Weighted cluster bounds for the extended Hubbard model of poly(2,5-pyrrolylene oxide)

An infinite chain of C4H3NO units is modelled by one π orbital on each of the sites A, B, C, D (carbon); E (NH); F (two-coordinate oxygen). Each cell's bonds, with the far end's cell offset in brackets, are of four types:
  α: A–B, C–D, with t = 2.6
  β: B–C, with t = 2.2
  γ: A–E, D–E, with t = 2.1
  δ: D–F, F–A(1), with t = 1.8
Coordination numbers are 3 for A and D, and 2 for B, C, E and F.

  H = Σ_bonds [−t T_ij + V q_i q_j] + Σ_sites [(U/2) q_i² + ε q_i],

with T_ij = Σ_σ (c†_iσ c_jσ + h.c.) and q_i = n_i − Z_i. Here V = 5 and U = 11; ε = 0, Z = 1 on A, B, C and D; ε = −1, Z = 2 on E; ε = −2, Z = 2 on F. Energies are in eV. There are n = 4/3 electrons per site, or 8 per cell, and e is the ground-state energy per site. How well do clusters of 2 to 7 sites bound e from below?

Bounds are rounded outwards (lower ones down, upper ones up), and levels are rounded down unless marked “about”. Unless stated otherwise, gaps and percentages come from the printed numbers.

Single bonds. Sharing each site's terms equally among its bonds writes H − μ Σ q_i, with μ = 8.5, as a sum of two-site operators h.
  α, 2 per cell (1 = A, 2 = B): h = −2.6 T_12 + 5 q_1 q_2 + (11/6) q_1² + 2.75 q_2² − (17/6) q_1 − 4.25 q_2. With N = 0 to 4 electrons the lowest levels are 50/3, 2.9835, −5.6168, −1.25 − 0.05√2729 ≥ −3.8620 and 2.5.
  β, 1 per cell (1 = B, 2 = C): h = −2.2 T_12 + 5 q_1 q_2 + 2.75(q_1² + q_2²) − 4.25(q_1 + q_2). The levels are 19, 4.8, −4.1571, −3.7 and 2.
  γ, 2 per cell (1 = A, 2 = E): h = −2.1 T_12 + 5 q_1 q_2 + (11/6) q_1² + 2.75 q_2² − (17/6) q_1 − 4.75 q_2. The levels are 211/6, 16.1523, 2.3884, 0.75 − 0.15√221 ≥ −1.4800 and −1.
  δ, 2 per cell (1 = D, 2 = F): h = −1.8 T_12 + 5 q_1 q_2 + (11/6) q_1² + 2.75 q_2² − (17/6) q_1 − 5.25 q_2. The levels are 217/6, 16.9539, 3.0698, 1 − 0.2√106 ≥ −1.0592 and −1.
A cell has ⟨Σ q_i⟩ = 0, so e ≥ [2 × (−5.6168) − 4.1571 + 2 × (−1.48) + 2 × (−1.0592)]/6 ≥ −3.4116.

Upper bounds come from trial states. Uncorrelated sites, filled at random so as to minimize just the on-site terms, have energy 0. A Hartree–Fock state (local spins up to 0.25, hardly any net spin) gives e ≤ −1.2096. Matrix-product states of bond dimension 16 and 40 give e ≤ −1.4550 and −1.4557. A gap is the distance from a lower bound to −1.4557, relative to the energy 1.4557 gained over the uncorrelated sites.

Anderson's clusters. Averaging a ground state over the lattice's symmetries keeps its energy and gives equivalent terms equal means. The equivalent sites are A ~ D and B ~ C. So if a cluster operator h has the same total coefficient, for each type of term, as one cell of H − μ Σ q_i, then 6e = ⟨h⟩, which is at least the lowest level λ of h over all sectors of particle number and Sᶻ. Each bound has its own best μ, and a cluster's means refer to a mixture of the lowest states of h with the right density. Several clusters (I, II, …) may share h, and then their λ add. In equal sharing, each of them counts once for every symmetric copy that it has per cell. The table gives the lower bound on e when each total is shared equally, and when the shares are optimized. Sites are named by position, so B1 is site B of cell 1.
row | sites | shape | bonds | largest sector | equal weights | optimized | gap | seconds
(a) | A0 B0 C0; D0 E0 F0; A0 B0 E0 | path; path; path | 1α 1β; 1γ 1δ; 1α 1γ | 9 | −2.2651 | −2.0008 | 37% | 0.2
(b) | A0 B0 C0; D0 E0 F0; A0 D0 E0 | path; path; path | 1α 1β; 1γ 1δ; 2γ | 9 | −2.6614 | −2.0029 | 38% | 0.2
(c) | C0 D0 E0 F0; A0 B0 C0 D0; A0 B0 D0 E0 | star; path; path | 1α 1γ 1δ; 2α 1β; 1α 2γ | 36 | −2.2564 | −1.6750 | 15% | 0.4
(d) | B0 C0 D0 E0 F0; A0 D0 E0 F0 A1 | tree; path | 1α 1β 1γ 1δ; 2γ 2δ | 100 | −2.4269 | −1.5747 | 8.2% | 0.7
(e) | A0 B0 C0 D0 E0 F0; A0 B0 C0 D0 F0 A1 | 5-ring, one dangling site; path | 2α 1β 2γ 1δ; 2α 1β 2δ | 400 | −1.6747 | −1.5110 | 3.8% | 2
(f) | A0 B0 C0 D0 E0 F0; B0 C0 D0 E0 F0 A1 | 5-ring, one dangling site; tree | 2α 1β 2γ 1δ; 1α 1β 1γ 2δ | 400 | −1.8275 | −1.5101 | 3.7% | 2
(g) | A0 B0 C0 D0 E0 F0 A1 | 5-ring, two dangling sites | 2α 1β 2γ 2δ | 1225 | −1.6674 | −1.4669 | 0.77% | 2
With equal weights (d) loses to some smaller cluster. Optimized, (d) with 5 sites beats every equal-weight row.

Number the sites as listed, from 1. Row (b) has bonds α 12, β 23 in I, γ 12, δ 13 in II and γ 13 23 in III. In its certificate, at μ = 3.14, h is the sum over rows of the coefficient times the average of the operators.
operators | equal share | mean at equal shares (uncertified) | optimized coefficient, rounded
T_ij on γ bonds, total −4.2:
  II: T_12 | 1/2 | 0.45 | −2.63
  III: T_13, T_23 | 1/2 | 1.20 | −1.57
q_i² on A and D, total 11:
  I: q_1² | 1/3 | 0.52 | 6.95
  II: q_1² | 1/3 | 0.35 | 3.63
  III: q_1², q_2² | 1/3 | 0.48 | 0.42
q_i² on B and C, total 11:
  I: q_2² | 1/2 | 0.53 | 10.42
  I: q_3² | 1/2 | 0.03 | 0.58
q_i² on E, total 5.5:
  II: q_2² | 2/3 | 0.08 | 2.75
  III: q_3² | 1/3 | 1.07 | 2.75
q_i q_j on γ bonds, total 10:
  II: q_1 q_2 | 1/2 | −0.08 | 5.19
  III: q_1 q_3, q_2 q_3 | 1/2 | −0.58 | 4.81
q_i on E, total −4.14:
  II: q_2 | 2/3 | −0.08 | −2.09
  III: q_3 | 1/3 | −0.77 | −2.05
q_i on A and D, total −6.28:
  I: q_1 | 1/3 | −0.14 | −6.48
  II: q_1 | 1/3 | 0.35 | 0
  III: q_1, q_2 | 1/3 | 0.45 | 0.2
q_i on B and C, total −6.28:
  I: q_2 | 1/2 | 0.14 | −6.44
  I: q_3 | 1/2 | 0.01 | 0.16
The terms that leave no choice add −5.2 T_12 − 2.2 T_23 + 10 q_1 q_2 + 5 q_2 q_3 on I; −3.6 T_13 + 5.5 q_3² + 10 q_1 q_3 − 5.14 q_3 on II.
With 0, 1, 2, … electrons the lowest levels are about 45.71, 11.24, −7.83, −8.437, −8.436, −1.50, 20.19 on I; 81.47, 44.64, 16.25, 5.09, −2.920, −2.919, 3.63 on II; 24.94, 9.71, −0.12, −0.38, −0.662, −0.660, 0.62 on III. The proved minima give e ≥ [−8.4367 − 2.9197 − 0.6617]/6 ≥ −2.0031. A separate certificate, not shown, has less rounded coefficients, and its own minima over all particle numbers give −2.0029. Equal weights let ⟨q_3²⟩ in III exceed ⟨q_2²⟩ in II by 0.99, and the optimum brings both to about 0.27.

Reweighting (b) gains 0.6585, or 55% of its gap at equal weights. By the unrounded bounds of separate runs, reweighting only q_i² gives 58% of that gain, only q_i gives 52%, only T_ij gives 15% and only q_i q_j gives 12%. Reweighting all but q_i² gives 54%, all but q_i gives 61%, all but T_ij gives over 99% and all but q_i q_j gives over 99%.

The gap 0.5472 of (b) splits among the terms of H by the difference of their uncertified means:
term | coefficient per site | mean in the bound | in the best trial state | part of the gap
T_ij on α bonds | −13/15 | 1.61756 | 1.53572 | 0.0709
T_ij on β bonds | −11/30 | 0.92164 | 0.79408 | 0.0468
T_ij on γ bonds | −0.7 | 0.85053 | 0.61284 | 0.1664
T_ij on δ bonds | −0.6 | 0.81774 | 0.34406 | 0.2842
q_i² on A and D | 11/6 | 0.37430 | 0.33621 | −0.0698
q_i² on B and C | 11/6 | 0.40476 | 0.32842 | −0.1400
q_i² on E | 11/12 | 0.26917 | 0.17730 | −0.0842
q_i² on F | 11/12 | 0.21761 | 0.06785 | −0.1373
q_i q_j on α bonds | 5/3 | −0.26581 | −0.23111 | 0.0578
q_i q_j on β bonds | 5/6 | −0.18045 | −0.12287 | 0.0480
q_i q_j on γ bonds | 5/3 | −0.16073 | −0.08826 | 0.1208
q_i q_j on δ bonds | 5/3 | −0.18173 | −0.03440 | 0.2456
q_i on E | −1/6 | −0.24998 | −0.16952 | −0.0134
q_i on F | −1/3 | −0.21304 | −0.06697 | −0.0487
These approximate parts add up to 0.5471.

Result: −1.4669 ≤ e ≤ −1.4557 eV, a gap of 0.77%. The lower bound comes from row (g), by a separate certificate that is not shown. The best mean-field energy found, −1.2096, is too high by 0.2461 to 0.2573.